Raising a lower bound with T1 and T2 operators, a few at a time: 4 electrons in 4 orbitals of 1,3,5-triazine

1,3,5-triazine (C₃H₃N₃, SMILES c1ncncn1, with its heavy atoms numbered from the left). Bond lengths in Å: C1–N2, N2–C3, C3–N4, N4–C5, C5–N6 1.32. We keep 4 electrons in 4 delocalized RHF/6-31G orbitals, named by their main parts, and freeze the other 38. Filled in the mean field: 1 = π(C1–N2–C3) + π(C3–N4–C5), 2 = π(C1–N2–C3) − π(C3–N4–C5). Empty: 3 = π*(N2–C3–N4) − π*(N4–C5–N6), 4 = π*(N2–C3–N4) + π*(N4–C5–N6).

Let a_p and b_p remove an up and a down electron from orbital p, and E_pq = a_p†a_q + b_p†b_q. Then H = Σ h_pq E_pq + ½ Σ (pq|rs) (E_pq E_rs − δ_qr E_ps) is defined by these rounded integrals, with h_pq = h_qp and (pq|rs) = (qp|rs) = (rs|pq). Any others are set to zero. That can drop small repulsion integrals. With that and the rounding, this H is only a model of the active space. Energies are in millihartree.
h11 = −1551, h22 = −1386, h33 = −1048, h44 = −1008, h13 = 34, h14 = −25, h23 = −56, h24 = 56, h34 = −114
(11|11) = 399, (11|22) = 339, (11|33) = 335, (11|44) = 373, (22|22) = 354, (22|33) = 316, (22|44) = 347, (33|33) = 373, (33|44) = 348, (44|44) = 449
(12|12) = 101, (13|13) = 61, (14|14) = 68, (23|23) = 60, (24|24) = 70, (34|34) = 99
(11|13) = −29, (11|14) = 3, (11|23) = 35, (11|24) = −35, (11|34) = 69, (22|13) = 25, (22|14) = 38, (22|23) = 15, (22|24) = −15, (22|34) = 3, (33|12) = 8, (33|13) = −3, (33|14) = −24, (33|23) = −3, (33|24) = 23, (44|12) = −80, (44|13) = −30, (44|14) = 31, (44|23) = −30, (44|24) = −59
(12|13) = 29, (12|14) = −29, (12|23) = 56, (12|24) = 54, (12|34) = 36, (13|14) = 31, (13|23) = 9, (13|24) = 27, (13|34) = −39, (14|23) = 4, (14|24) = −40, (14|34) = −21, (23|34) = 56, (24|34) = −21

E₀ is the lowest energy of this finite-basis H for N↑ = 2 up and N↓ = 2 down electrons. Write u_p = a_p†a_p and d_p = b_p†b_p for the occupations. ⟨H⟩ is linear in the moments, the expectation values of normal-ordered products, which make up the reduced density matrices (RDMs). As H is real, we can take the state to be real, so that a product and its adjoint have the same moment. We also average every state over exchanging up and down, so that ⟨d1⟩ = ⟨u1⟩ and so on. Minimizing ⟨H⟩ over all values of the moments that meet a chosen set of necessary conditions is a semidefinite program, and gives a lower bound (the variational 2-RDM method, or bootstrap).

The N-representability conditions that we impose are:
- Sum rules: ⟨(N↑ − 2)X⟩ = ⟨(N↓ − 2)X⟩ = 0, where X is 1, a_p†a_q or b_p†b_q.
- The square O†O has ⟨O†O⟩ ≥ 0 for every real combination O of the operators in a chosen basis, so that their moment matrix ⟨A†B⟩ is positive semidefinite. It has a block for each way of changing N↑ and N↓, up to exchanging them: a†a (with b†b and 1), a†b, aa, ba, a†a†, a†b†, a and a†. Complete blocks give the P (pair), Q (hole pair) and G (particle–hole) conditions.

For a cubic operator O, the three-body terms cancel in the anticommutator {O†, O} = O†O + OO†, which we take as its square. So ⟨{O†, O}⟩ ≥ 0 is one more condition on the same moments (Erdahl). Cubic operators in the basis get blocks of their own, with entries ⟨{A†, B}⟩. The blocks are a†aa (with b†ba) and b†aa, which if complete give the T2 condition, and aaa and baa, which give T1.

This H is small enough to diagonalize, so we do that first. To make a trial state, we take the main kets of the exact lowest state, and optimize and round their amplitudes. This trial state, which we don't normalize, gives an upper bound. In its kets, pq creates the singlet pair a_p†b_q† + a_q†b_p†, and pp creates a_p†b_p†.
ψ = 1000|11 22⟩ − 69|11 33⟩ − 65|11 44⟩ − 62|22 44⟩ − 60|22 33⟩ − 45|12 44⟩ − 39|22 34⟩ − 27|13 24⟩ − 25|11 23⟩ + 23|12 33⟩ + 13|33 44⟩ + 12|11 34⟩ − 8|14 22⟩ + 8|23 44⟩ − 7|13 22⟩ + 6|12 34⟩ + 5|11 24⟩
Its energy is U ≈ −3992.983, and its correlation energy, counted from its first ket, is 26. The orbitals hold 1.97, 1.97, 0.03 and 0.03 electrons. By the gap we mean U minus the lower bound, and by a gain or loss a rise or fall of the lower bound. We also use E₀ to judge our progress and decide when to stop.

We start with every linear and quadratic operator in the basis. The bound is then −3994.943.

At each step we look for single operators or small groups that would rule out the current minimizer, and shortlist them, mainly by cheap estimates that use ψ. We try each candidate by solving again, and keep the one that raises the bound most per operator. Those that we show or work through are picked afterwards: the winner, and a sample that favours large gains and violations. Choices are made before rounding, and ties or very near ties are broken arbitrarily. Gains, losses and computed bounds follow from the rounded gaps, so a very small gain or loss shows as zero. Moments, matrix entries, weights and other diagnostics are each rounded from unrounded values, so they can disagree in the last digits, or show as zero when small. Numbers are computed in floating point unless they are called proved. Proved bounds are rounded outwards, and the windows between them come from the printed numbers, as do percentages. By the minimizer we mean the optimal moments, taken near their analytic centre if they aren't unique.

The dual solution is a certificate: it writes ⟨H⟩ as the bound plus nonnegative terms, such as weighted squares. A term's slack is its value in ψ, so the slacks add up to the gap and show where the bound, or ψ, falls short. In a tight certificate, an operator's square can therefore have a large weight only if the operator nearly annihilates ψ. A certificate's split into squares isn't unique, so squares that we quote in different places can come from different splits. In tables, O combines the new operators, and perhaps some already in the basis, so that its square has a negative average at the minimizer.

Step 1. The gap is 1.960. We try 24 candidates, and show 6.
Terms with most slack, taking at most one from each block: the square of a2†a3 + b2†b3 + 0.94 a2†a4 + 1.5 + … with weight 43 has 0.31; the square of a1†b4† + a4†b1† + 0.74 a2†b2† + 0.69 a1†b3† + … with weight 66 has 0.25; the square of b3a3 − 0.84 b4a1 − 0.84 b1a4 + 0.62 b4a2 + … with weight 61 has 0.21.
The off-diagonal moments that lower the minimizer's energy most, relative to ψ, are ⟨a1†b1†b3a3⟩ = −0.069 (−0.059 in ψ; coefficient 122 in ⟨H⟩, counting every term with this moment), ⟨a2†b2†b4a4⟩ = −0.071 (−0.064 in ψ; coefficient 140 in ⟨H⟩), ⟨a1†b2†b4a4⟩ = 0.049 (0.044 in ψ; coefficient −160 in ⟨H⟩) and ⟨d2a1†a4⟩ = −0.012 (−0.008 in ψ; coefficient 152 in ⟨H⟩).
add | O | ⟨{O†, O}⟩ | in ψ | gain
b1†a4a1, b1†a4a3, b2†a2a1, b3†a3a1 | b3†a3a1 − 0.5 b2†a2a1 + 0.4 b1†a4a1 + 0.04 b1†a4a3 | −0.0034 | 0.0011 | 0.259
b1†a4a1, b2†a2a1, b2†a4a1, b2†a4a2, b3†a3a1 | b2†a2a1 − 0.9 b1†a4a1 + 0.9 b2†a4a2 − 0.8 b2†a4a1 − 0.8 b3†a3a1 | −0.010 | 0.0020 | 0.469
b1†a4a1, b2†a2a1, b3†a3a1 | b3†a3a1 − 0.8 b2†a2a1 + 0.6 b1†a4a1 | −0.0028 | 0.0031 | 0.119
b1†a3a2, b1†a4a3, b2†a2a1, b3†a3a1, b4†a4a1 | b3†a3a1 − 0.7 b2†a2a1 − 0.5 b4†a4a1 − 0.4 b1†a3a2 + 0.1 b1†a4a3 | −0.0046 | 0.0026 | 0.407
b3a2a1, b2a3a1, b1a3a2, b4a3a2, b4a4a3 | b2a3a1 + 0.8 b3a2a1 + 0.6 b4a3a2 + 0.5 b1a3a2 + 0.1 b4a4a3 | −0.0058 | 0.0034 | 0.306
b2a3a1, b1a3a2, b2a3a2, b3a4a2, b2a4a3 | b2a4a3 − 0.9 b2a3a1 − 0.9 b1a3a2 − 0.8 b2a3a2 + 0.8 b3a4a2 | −0.010 | 0.0020 | 0.469
We keep b1†a4a1, b2†a2a1, b2†a4a1, b2†a4a2 and b3†a3a1. Since b2†a4a1 puts an electron into the nearly full orbital 2, and its adjoint puts an electron into the nearly full orbital 1, both nearly annihilate ψ, and its square averages to only 0.0093 there. The new certificate has b2†a4a1 in the square of b2†a4a1 − 0.99 b2†a4a2 + 0.96 b1†a4a1 − 0.91 b2†a2a1 + …, with weight 70, and its cross terms with b2†a4a1 supply −135 of the coefficient −320 of ⟨d4a1†a2⟩ in ⟨H⟩.

Step 2. The gap is 1.491. We try 26 candidates, and show 13.
(a) The minimizer has ⟨d2a1†a4⟩ = −0.0109 (−0.0077 in ψ; coefficient 152 in ⟨H⟩) and ⟨u2u4⟩ = 0.0058 (0.0073 in ψ). For A = b2†a4a2, B = b2†a2a1 and C = b4†a2a1,
⟨{A†, A}⟩ = ⟨u2⟩ + ⟨u2u4⟩ − ⟨u2d2⟩ − ⟨u2d4⟩ = 0.00277
⟨{A†, B}⟩ = −⟨u2a1†a4⟩ + ⟨d2a1†a4⟩ = −0.00133, ⟨{B†, B}⟩ = ⟨u2⟩ + ⟨u1u2⟩ − ⟨u1d2⟩ − ⟨u2d2⟩ = 0.0024
⟨{A†, C}⟩ = ⟨a1†b2†b4a4⟩ = 0.0507, ⟨{B†, C}⟩ = ⟨a2†a4⟩ − ⟨d1a2†a4⟩ − ⟨d2a2†a4⟩ = −0.002, ⟨{C†, C}⟩ = ⟨u4⟩ + ⟨u1u2⟩ − ⟨u1d4⟩ − ⟨u2d4⟩ = 0.98
So O = A + 0.4B − 0.05C has ⟨{O†, O}⟩ = −0.00045, against 0.00076 in ψ.
Adding b4†a2a1 gains 0.112.
(b) The minimizer has ⟨d1a3†a4⟩ = −0.0039 (−0.0029 in ψ; coefficient 276 in ⟨H⟩) and ⟨u1u3⟩ = 0.0048 (0.0059 in ψ). For A = b1†a3a1, B = b1†a4a1, C = b1†a4a2 and D = b4†a2a1,
⟨{A†, A}⟩ = ⟨u1⟩ + ⟨u1u3⟩ − ⟨u1d1⟩ − ⟨u1d3⟩ = 0.0013
⟨{A†, B}⟩ = ⟨u1a3†a4⟩ − ⟨d1a3†a4⟩ = 0.0028, ⟨{B†, B}⟩ = ⟨u1⟩ + ⟨u1u4⟩ − ⟨u1d1⟩ − ⟨u1d4⟩ = 0.0052
⟨{A†, C}⟩ = ⟨a1†a3†a4a2⟩ = −0.0030, ⟨{B†, C}⟩ = −⟨d1a1†a2⟩ + ⟨u4a1†a2⟩ = 0.0028, ⟨{C†, C}⟩ = ⟨u1⟩ − ⟨u1d2⟩ − ⟨u1d4⟩ + ⟨u2u4⟩ = 0.009
⟨{A†, D}⟩ = −⟨a1†b2†b3a4⟩ = 0.009, ⟨{B†, D}⟩ = −⟨a1†b2†b4a4⟩ = −0.051, ⟨{C†, D}⟩ = ⟨a1†b1†b4a4⟩ = −0.06, ⟨{D†, D}⟩ = ⟨u4⟩ + ⟨u1u2⟩ − ⟨u1d4⟩ − ⟨u2d4⟩ = 0.98
So O = A − 0.7B + 0.3C − 0.03D has ⟨{O†, O}⟩ = −0.0030, against 0.00062 in ψ.
Adding b1†a3a1, b1†a4a2 and b4†a2a1 gains 0.377, and separately they gain 0.046, 0.005 and 0.112.
Gains from other candidates: b1†a2a1 → 0.001; b1†a3a1 → 0.046; b1†a3a1 and b1†a4a2 → 0.166; b1†a3a1, b1†a4a2 and b3†a2a1 → 0.291; b1†a3a2 → 0.060; b1†a4a3 → 0.048; b2†a3a1 → 0.019; b3†a4a1 → 0.024; b4†a3a1 → 0.043; b4†a4a1 → 0.007; b1a4a1 and b1a4a2 → 0.046.
We keep b1†a3a1, b1†a4a2 and b4†a2a1. To see why b1†a4a1 and b4†a2a1 go together, note that b1†a4a1|12 44⟩ = b4†a2a1|11 22⟩. These kets have amplitudes −45 and 1000 in ψ, so they cancel in b1†a4a1 + 0.045 b4†a2a1. Its square averages to 0.0026 in ψ, against 0.0046 for b1†a4a1 alone. The new certificate has b4†a2a1 in the square of b1†a4a1 − 0.86 b1†a3a1 − 0.72 b2†a4a2 + 0.06 b4†a2a1 + …, with weight 115, and its cross terms with b4†a2a1 supply 11 of the coefficient 16 of ⟨a1†b2†b3a4⟩ in ⟨H⟩.

Step 3. The gap is 1.114. We try 24 candidates, and show 10.
(a) The minimizer has ⟨u1d4⟩ = 0.0059 (0.0070 in ψ) and ⟨u2d4⟩ = 0.0082 (0.0091 in ψ). For A = b4a2a1, B = b2a3a2 and C = b2a4a2,
⟨{A†, A}⟩ = 1 − ⟨u1⟩ − ⟨u2⟩ − ⟨u4⟩ + ⟨u1u2⟩ + ⟨u1d4⟩ + ⟨u2d4⟩ = 0.0008
⟨{A†, B}⟩ = −⟨a1†b4†b2a3⟩ = −0.0037, ⟨{B†, B}⟩ = 1 − 2⟨u2⟩ − ⟨u3⟩ + ⟨u2u3⟩ + ⟨u2d2⟩ + ⟨u2d3⟩ = 0.0082
⟨{A†, C}⟩ = −⟨a1†b4†b2a4⟩ = −0.0014, ⟨{B†, C}⟩ = −⟨a3†a4⟩ + ⟨u2a3†a4⟩ + ⟨d2a3†a4⟩ = 0.0061, ⟨{C†, C}⟩ = 1 − 2⟨u2⟩ − ⟨u4⟩ + ⟨u2u4⟩ + ⟨u2d2⟩ + ⟨u2d4⟩ = 0.008
So O = A + 0.5B − 0.2C has ⟨{O†, O}⟩ = −0.0012, against 0.00025 in ψ.
Adding b4a2a1, b2a3a2 and b2a4a2 gains 0.100, though none of them helps alone.
(b) For A = b1†a4a1, B = b1†a3a2, C = b1†a4a2 and D = b4†a2a1,
⟨{A†, A}⟩ = ⟨u1⟩ + ⟨u1u4⟩ − ⟨u1d1⟩ − ⟨u1d4⟩ = 0.0053
⟨{A†, B}⟩ = ⟨a1†a4†a3a2⟩ = −0.00207, ⟨{B†, B}⟩ = ⟨u1⟩ − ⟨u1d2⟩ − ⟨u1d3⟩ + ⟨u2u3⟩ = 0.0078
⟨{A†, C}⟩ = −⟨d1a1†a2⟩ + ⟨u4a1†a2⟩ = 0.0027, ⟨{B†, C}⟩ = −⟨d1a3†a4⟩ + ⟨u2a3†a4⟩ = 0.0067, ⟨{C†, C}⟩ = ⟨u1⟩ − ⟨u1d2⟩ − ⟨u1d4⟩ + ⟨u2u4⟩ = 0.0096
⟨{A†, D}⟩ = −⟨a1†b2†b4a4⟩ = −0.049, ⟨{B†, D}⟩ = ⟨a1†b1†b4a3⟩ = −0.044, ⟨{C†, D}⟩ = ⟨a1†b1†b4a4⟩ = −0.057, ⟨{D†, D}⟩ = ⟨u4⟩ + ⟨u1u2⟩ − ⟨u1d4⟩ − ⟨u2d4⟩ = 0.97
So O = A + 0.9B − 0.5C + 0.06D has ⟨{O†, O}⟩ = −0.0022, against 0.00052 in ψ.
Adding b1†a3a2 gains 0.284.
Gains from other candidates: b2†a4a3 → 0.014; b3†a2a1 → 0.125; b3†a4a2 → 0.025; b3†a4a3 → 0.062; b4†a4a1 → 0.013; b4†a3a2 → 0.052; b4†a4a2 → 0.018; b4†a4a3 → 0.191.
We keep b1†a3a2. Since b1†a3a2 takes an electron from the nearly empty orbital 3, and its adjoint puts an electron into the nearly full orbital 2, both nearly annihilate ψ, and its square averages to only 0.0092 there. The new certificate has b1†a3a2 in the square of b1†a3a2 + 0.76 b1†a4a1 − 0.56 b1†a4a2 + 0.06 b4†a2a1 + …, with weight 185, and its cross terms with b1†a3a2 supply 23 of the coefficient 124 of ⟨a1†b1†b4a3⟩ in ⟨H⟩.

Step 4. The gap is 0.830. We try 23 candidates, and show 10.
(a) The minimizer has ⟨u3d4⟩ = 0.0049 (0.0029 in ψ) and ⟨a1†b3†b1a3⟩ = 0.0024 (0.0018 in ψ; coefficient 122 in ⟨H⟩). For A = b1†a4a1, B = b3†a4a3 and C = b2†a4a1,
⟨{A†, A}⟩ = ⟨u1⟩ + ⟨u1u4⟩ − ⟨u1d1⟩ − ⟨u1d4⟩ = 0.00455
⟨{A†, B}⟩ = −⟨a1†b3†b1a3⟩ = −0.00237, ⟨{B†, B}⟩ = ⟨u3⟩ + ⟨u3u4⟩ − ⟨u3d3⟩ − ⟨u3d4⟩ = 0.00228
⟨{A†, C}⟩ = ⟨a1†a2⟩ − ⟨d1a1†a2⟩ − ⟨d4a1†a2⟩ = −0.00578, ⟨{B†, C}⟩ = −⟨a1†b3†b2a3⟩ = 0.00101, ⟨{C†, C}⟩ = ⟨u2⟩ + ⟨u1u4⟩ − ⟨u1d2⟩ − ⟨u2d4⟩ = 0.0096
So O = A + 0.8B + 0.5C has ⟨{O†, O}⟩ = −0.00035, against 0.00060 in ψ.
Adding b3†a4a3 gains 0.086.
(b) The minimizer has ⟨u3d4⟩ = 0.0049 (0.0029 in ψ) and ⟨u4d4⟩ = 0.0132 (0.0120 in ψ). For A = b4†a4a3, B = b1†a3a1 and C = b2†a4a1,
⟨{A†, A}⟩ = ⟨u4⟩ + ⟨u3u4⟩ − ⟨u3d4⟩ − ⟨u4d4⟩ = 0.0009
⟨{A†, B}⟩ = ⟨a1†b4†b1a4⟩ = −0.0008, ⟨{B†, B}⟩ = ⟨u1⟩ + ⟨u1u3⟩ − ⟨u1d1⟩ − ⟨u1d3⟩ = 0.0022
⟨{A†, C}⟩ = −⟨a1†b4†b2a3⟩ = −0.0036, ⟨{B†, C}⟩ = −⟨a1†b4†b3a2⟩ = −0.0008, ⟨{C†, C}⟩ = ⟨u2⟩ + ⟨u1u4⟩ − ⟨u1d2⟩ − ⟨u2d4⟩ = 0.0096
So O = A + 0.4B + 0.4C has ⟨{O†, O}⟩ = −0.0010, against 0.00021 in ψ.
Adding b4†a4a3 gains 0.168.
(c) The minimizer has ⟨u2d4⟩ = 0.0078 (0.0091 in ψ) and ⟨u4⟩ = 0.0162 (0.0156 in ψ). For A = b4a2a1 and B = b2a3a2,
⟨{A†, A}⟩ = 1 − ⟨u1⟩ − ⟨u2⟩ − ⟨u4⟩ + ⟨u1u2⟩ + ⟨u1d4⟩ + ⟨u2d4⟩ = 0.00091
⟨{A†, B}⟩ = −⟨a1†b4†b2a3⟩ = −0.00358, ⟨{B†, B}⟩ = 1 − 2⟨u2⟩ − ⟨u3⟩ + ⟨u2u3⟩ + ⟨u2d2⟩ + ⟨u2d3⟩ = 0.0096
So O = A + 0.4B has ⟨{O†, O}⟩ = −0.00042, against 0.00039 in ψ.
Adding b4a2a1 and b2a3a2 gains 0.019, though neither helps alone.
Gains from other candidates: b2†a3a1 → 0.009; b2†a3a1 and b3†a2a1 → 0.199; b2†a3a1, b3†a2a1 and b4†a3a2 → 0.429; b2†a4a3 → 0.015; b3†a2a1 → 0.101; b3†a4a2 → 0.046; b4†a4a2 → 0.017.
We keep b4†a4a3. The new certificate has b4†a4a3 in the square of b4†a4a3 + 0.52 b1†a3a1 − 0.47 b1†a4a1 − 0.32 b3†a3a1 + …, with weight 174.

Step 5. The gap is 0.662. We try 22 candidates, and show 10.
Slack in each block or other part of the certificate, leaving out any that rounds to zero: a†a 0.19, a†b 0.07, ba 0.12, a†b† 0.17, b†aa 0.11.
Terms with most slack: the square of a2†a3 + b2†b3 − 0.98 a1†a4 − 0.98 b1†b4 + … with weight 40 has 0.13; the square of a2†b2† + 0.4 a1†b1† + 0.38 a1†b4† + 0.38 a4†b1† + … with weight 119 has 0.10.
add | O | ⟨{O†, O}⟩ | in ψ | gain
b1†a4a3, b4†a4a1 | b2†a2a1 + b4†a4a1 − 0.9 b1†a3a1 − 0.9 b3†a3a1 − 0.1 b1†a4a3 | −0.0024 | 0.0025 | 0.102
b2†a3a1, b3†a2a1 | b1†a3a1 − 0.7 b2†a3a1 + 0.4 b1†a4a2 + 0.05 b3†a2a1 | −0.00077 | 0.00027 | 0.217
b2†a3a1, b3†a2a1, b4†a3a2 | b2†a3a1 − 0.9 b1†a3a1 + 0.7 b2†a2a1 + 0.5 b2†a4a1 − 0.4 b4†a3a2 − 0.06 b3†a2a1 | −0.0024 | 0.00055 | 0.370
b2†a3a2 | b2†a3a2 − b4†a4a3 + 0.9 b1†a3a1 | −0.0018 | 0.00003 | 0.096
b2†a4a3 | b4†a4a3 + 0.9 b2†a4a2 + 0.7 b1†a4a1 + 0.5 b2†a4a1 + 0.15 b1†a4a2 − 0.03 b2†a4a3 | −0.00018 | 0.00013 | 0.017
b3†a2a1 | b1†a4a1 − 0.7 b1†a3a1 − 0.4 b1†a4a2 − 0.04 b3†a2a1 + 0.03 b4†a2a1 | −0.00069 | 0.00014 | 0.115
b3†a3a2 | b1†a4a1 + 0.8 b1†a3a2 − 0.7 b1†a4a2 + 0.7 b4†a4a3 − 0.3 b3†a3a2 + 0.06 b4†a2a1 | −0.00022 | 0.00042 | 0.018
b3†a4a2 | b1†a4a2 + b2†a4a2 − 0.9 b1†a3a2 + 0.7 b2†a4a1 − 0.4 b3†a4a2 − 0.06 b4†a2a1 | −0.00077 | 0.00072 | 0.069
b3†a4a3 | b1†a4a1 + 0.6 b3†a4a3 − 0.3 b2†a2a1 + 0.3 b2†a4a1 + 0.02 b4†a2a1 | −0.00050 | 0.00012 | 0.055
b4†a4a2 | b4†a4a3 + 0.5 b2†a2a1 + 0.5 b2†a4a1 − 0.5 b4†a4a2 − 0.3 b3†a3a1 | −0.00026 | 0.00043 | 0.020
We keep b2†a3a1, b3†a2a1 and b4†a3a2. Note that b2†a3a1|11 33⟩ = −b3†a2a1|11 22⟩. These kets have amplitudes −69 and 1000 in ψ, so they cancel in b2†a3a1 − 0.069 b3†a2a1. Its square averages to 0.0053 in ψ, against 0.010 for b2†a3a1 alone.

Step 6. The gap is 0.292. We try 19 candidates, and show 6.
Slack by part: a†a 0.086, a†b 0.035, ba 0.079, a†b† 0.055, b†aa 0.037.
Terms with most slack: the square of b4a3 + b3a4 + 0.89 b3a3 − 0.41 b4a1 + … with weight 57 has 0.07; the square of a1†a4 − b1†b4 + 0.83 a1†a3 − 0.83 b1†b3 + … with weight 31 has 0.034.
The minimizer has ⟨d2a1†a3⟩ = −0.0073 (−0.0066 in ψ; coefficient 100 in ⟨H⟩). For A = b2†a2a1, B = b4†a4a3, C = b2†a3a2 and D = b4†a3a2,
⟨{A†, A}⟩ = ⟨u2⟩ + ⟨u1u2⟩ − ⟨u1d2⟩ − ⟨u2d2⟩ = 0.00217
⟨{A†, B}⟩ = 0, ⟨{B†, B}⟩ = ⟨u4⟩ + ⟨u3u4⟩ − ⟨u3d4⟩ − ⟨u4d4⟩ = 0.00160
⟨{A†, C}⟩ = −⟨u2a1†a3⟩ + ⟨d2a1†a3⟩ = −0.00173, ⟨{B†, C}⟩ = ⟨a2†b4†b2a4⟩ = 0.00197, ⟨{C†, C}⟩ = ⟨u2⟩ + ⟨u2u3⟩ − ⟨u2d2⟩ − ⟨u2d3⟩ = 0.0048
⟨{A†, D}⟩ = ⟨a1†b4†b2a3⟩ = 0.00339, ⟨{B†, D}⟩ = −⟨u3a2†a4⟩ + ⟨d4a2†a4⟩ = −0.00116, ⟨{C†, D}⟩ = ⟨a2†a4⟩ − ⟨d2a2†a4⟩ − ⟨d3a2†a4⟩ = −0.0003, ⟨{D†, D}⟩ = ⟨u4⟩ + ⟨u2u3⟩ − ⟨u2d4⟩ − ⟨u3d4⟩ = 0.0105
So O = A − 0.9B + 0.7C − 0.4D has ⟨{O†, O}⟩ = −0.00079, against 0.00086 in ψ.
Adding b2†a3a2 gains 0.067.
Gains from other candidates: b1†a2a1 → 0.052; b1†a4a3 → 0.012; b2†a4a3 → 0.008; b4†a3a1 → 0.014; b4†a4a1 → 0.061.
We keep b2†a3a2. The new certificate has b2†a3a2 in the square of b2†a3a2 + 0.72 b2†a2a1 − 0.65 b1†a3a1 − 0.64 b1†a3a2 + …, with weight 75, and its cross terms with b2†a3a2 supply −108 of the coefficient −124 of ⟨u2a1†a3⟩ in ⟨H⟩.

Step 7. The gap is 0.225. We try 17 candidates, and show 8.
add | O | ⟨{O†, O}⟩ | in ψ | gain
b1†a2a1 | b1†a2a1 − b2†a3a1 − 0.7 b2†a4a1 − 0.7 b3†a3a1 − 0.5 b1†a3a2 + 0.2 b4†a3a2 | −0.00015 | 0.00040 | 0.029
b1†a2a1, b3†a4a1 | b1†a2a1 − 0.6 b2†a4a1 − 0.4 b2†a3a1 + 0.4 b3†a4a1 − 0.3 b1†a4a2 + 0.2 b4†a3a2 | −0.00045 | 0.00010 | 0.101
b1†a2a1, b4†a3a1 | b1†a2a1 + 0.6 b1†a4a1 − 0.4 b2†a2a1 − 0.4 b4†a3a1 − 0.25 b2†a3a1 | −0.00017 | 0.000051 | 0.059
b3†a4a1, b4†a3a1 | b1†a3a1 + 0.8 b4†a3a1 + 0.8 b4†a3a2 − 0.6 b2†a3a1 + 0.6 b3†a4a1 + 0.5 b4†a4a3 | −0.00062 | 0.00073 | 0.087
b3†a3a2 | b4†a4a3 − 0.6 b2†a3a1 − 0.5 b1†a3a2 + 0.5 b3†a3a2 + 0.4 b4†a3a2 − 0.3 b3†a3a1 | −0.00026 | 0.00011 | 0.022
b3†a4a3 | b1†a4a1 + b2†a4a2 + b3†a4a3 | −0.00017 | 0 | 0.010
b4†a4a1 | b4†a4a3 + 0.7 b2†a2a1 − 0.7 b2†a3a1 − 0.5 b1†a3a2 + 0.35 b4†a4a1 | −0.000076 | 0.00016 | 0.007
b4†a4a2 | b2†a2a1 + b2†a4a1 − b4†a4a2 + 0.9 b1†a4a2 + 0.8 b1†a3a1 | −0.00052 | 0.00036 | 0.028
We keep b1†a2a1 and b3†a4a1.

With 16 operators added, the bound is −3993.107 and the gap is 0.124. We stop here, because little is left to gain in this way.

Gains from completing one block: a†aa → 0.098; b†aa → 0.061; aaa → 0.000; baa → 0.061.
Completing every cubic block would leave a gap of 0.026.

The sum-of-squares certificate for the conditions that we chose, rounded to rational numbers and verified in exact arithmetic, proves E₀ ≥ −3993.108. These are some of its main squares:
weight | operator | slack
354 | b2†a3a1 + 0.58 b2†a4a1 − 0.55 b1†a3a1 − 0.35 b1†a2a1 + … | 0.009
259 | b1†a4a1 − 0.49 b1†a3a1 − 0.27 b2†a3a2 − 0.26 b4†a4a3 + … | 0.012
254 | b2†a2a1 + 0.5 b4†a4a3 − 0.34 b3†a3a1 + 0.26 b1†a2a1 + … | 0.005
143 | b1†a3a1 + 0.59 b2†a4a1 − 0.56 b2†a4a2 + 0.42 b1†a3a2 + … | 0.003
111 | b2†a3a2 − 0.95 b1†a3a2 + 0.5 b2†a4a1 − 0.4 b2†a4a2 + … | 0.001
60 | b4†a4a3 + 0.74 b1†a2a1 − 0.66 b2†a4a2 − 0.62 b3†a3a1 + … | 0.003

With the trial state, we have proved −3993.108 ≤ E₀ ≤ −3992.982, a window of 0.126, or 0.48% of ψ's correlation energy. Our earlier diagonalization gave E₀ ≈ −3993.009, so the lower bound is off by 0.099 and the upper by 0.027.